Pairing of 6 active neutrons in orbits of a spherical Nilsson potential: quasi-spin bounds

Above a frozen core, the model keeps four levels (1s1/2, 0d3/2, 0f7/2, 1p3/2) at ε = 0, 0.5, 5.3, 7.9 MeV, with room for Ω = 1, 2, 4, 2 time-reversed pairs. All 6 neutrons are paired (seniority 0). With p_j pairs in level j, and S₊ = Σ S_j₊ creating a pair in any state,
H = p₂ + 10.6 p₃ + 15.8 p₄ − G S₊S₋, G = 0.4 MeV.
Bound the lowest energy E in this sector.

Bounds are rounded outwards (lower ones down, upper ones up), and the terms that go into them to the safe side. Gaps come from the printed numbers, unless stated otherwise.

The levels are quasi-spins 1/2, 1, 2, 1, with S_j₊S_j₋ = p_j(Ω_j − p_j + 1). The Fermi sea p = (1, 2, 0, 0) gives E ≤ 2 − 0.4·(1·1 + 2·1) = 0.8. The total quasi-spin is ≤ 9/2, so its Casimir gives S₊S₋ ≤ 3·7 = 21 and E ≥ 2 − 0.4·21 = −6.4. The state φ that attains 21 fills each level to 1/3, and has energy (1/3)·76 − 8.4 ≤ 16.934.

Schur complement. The state φ draws 3 of 9 places without replacement, so its energy variance is (3·6/8)·[950.72/9 − (76/9)²] ≤ 77.2356. Orthogonal to φ the quasi-spin is ≤ 7/2, so S₊S₋ ≤ 2·6 and H ≥ 2 − 0.4·12 = −2.8. With φ's energy rounded down, the lower root of (16.9333 − E)(−2.8 − E) = 77.2356 gives E ≥ −6.147.

Cauchy–Schwarz. With weights w = 0.323, 0.456, 0.167, 0.054 of sum 1, S₊S₋ ≤ Σ S_j₊S_j₋/w_j, so H ≥ Σ f_j(p_j) with convex f_j:
f₁ = −(0.4/0.323) p(2 − p), increments −1.238
f₂ = p − (0.4/0.456) p(3 − p), increments −0.754, 1.000
f₃ = 10.6 p − (0.4/0.167) p(5 − p), increments 1.019, 5.810, 10.600, 15.390
f₄ = 15.8 p − (0.4/0.054) p(3 − p), increments 0.985, 15.800
The 3 smallest increments end at 0.985 (next: 1.000) and give p = (1, 1, 0, 1), so E ≥ −1.2384 − 0.7544 + 0 + 0.9851 ≥ −1.008.

Two-level pieces. Write H as a sum of three pieces, each with one step of the spectrum and a share of G, so that E is at least the sum of their minima. With q pairs above level k, a piece is tridiagonal in q, for two quasi-spins that Perron–Frobenius makes maximal.
k | piece | quasi-spins | q | lowest ≥
1 | 1 q − 0.00004 S₊S₋ | 1/2, 4 | 2 to 3 | 1.9993
2 | 9.6 q − 0.39992 S₊S₋ | 3/2, 3 | 0 to 3 | −1.6227
3 | 5.2 q − 0.00004 S₊S₋ | 7/2, 1 | 0 to 2 | −0.0007
Piece 1 has diagonal (1.9994, 2.99928) and off-diagonal −0.00004·(√18). Shifted by −1.9993, its pivots are 0.000100, 1.0 > 0.
Piece 2 has diagonal (−1.19976, 5.6008, 14.00104, 24.00096) and off-diagonal −0.39992·(√18, √40, 6). Shifted by 1.6227, its pivots are 0.423, 0.417, 0.273, 4.5 > 0.
Piece 3 has diagonal (−0.0006, 5.19944, 10.39964) and off-diagonal −0.00004·(√30, √24). Shifted by 0.0007, its pivots are 0.000100, 5.20, 10 > 0.
Summing all three, E ≥ 0.375.

Pair vibrations (RPA). Close the lowest two levels, with three pairs and energy 2. Let b = S_j₋/√Ω_j above and S_j₊/√Ω_j below. Then b†b is at most the number of excitations and [b, b†] ≤ 1, so Bogoliubov's sum of squares for true bosons, if stable, still bounds H from below. The modes solve
1/z + 2/(z − 1) + 4/(10.6 − z) + 2/(15.8 − z) = 1/0.4.
At z = 2.3845 the left side is at most 0.41938 + 1.44457 + 0.48689 + 0.14909 < 1/0.4, so this chemical potential is stable, and the roots below that are ≤ 0.2198 and 2.3845. Their shifts from the closed levels give the zero-point energy, so E ≥ 2 − (0.2198 − 0) − (2.3845 − 1) ≥ 0.395.

The projected BCS state (S₁₊ + 0.9 S₂₊ + 0.051 S₃₊ + 0.033 S₄₊)³|0⟩/3! has a squared norm of about 0.685, the t³ coefficient of (1 + t) (1 + 0.81 t)² (1 + 0.002601 t)⁴ (1 + 0.001089 t)². It has ⟨p⟩ ≈ 0.988, 1.97, 0.0350, 0.00733 and, from unrounded values, Σ 2ε_j⟨p_j⟩ ≤ 2.45649 and ⟨S₊S₋⟩ ≥ 4.99287, so E ≤ 2.45649 − 0.4·4.99287 ≤ 0.4594. Barta's least and greatest local energies Hψ/ψ for a converged ψ > 0 (14 components, 9 ms) give 0.4565 ≤ E ≤ 0.4566, with ⟨p⟩ ≈ 0.988, 1.97, 0.0349, 0.00737. That upper bound is a gain of 0.3434 MeV on the sea, of which this projected state misses 0.82%.

The column G = 0.4 gives the gap from each lower bound above to 0.4566, as a share of that gain. The other two use their own gains, and retuned, unrounded bounds.
method | G = 0.1 | G = 0.4 | G = 1.6 | time
Casimir | 10392% | 1997% | 162% | <1 ms
Schur | 22824% | 1923% | 80% | <1 ms
Cauchy–Schwarz | 1747% | 426% | 100% | 30 ms
two-level pieces | 19% | 24% | 14% | 30 ms
bosons | 2.2% | 18% | 78% | 30 ms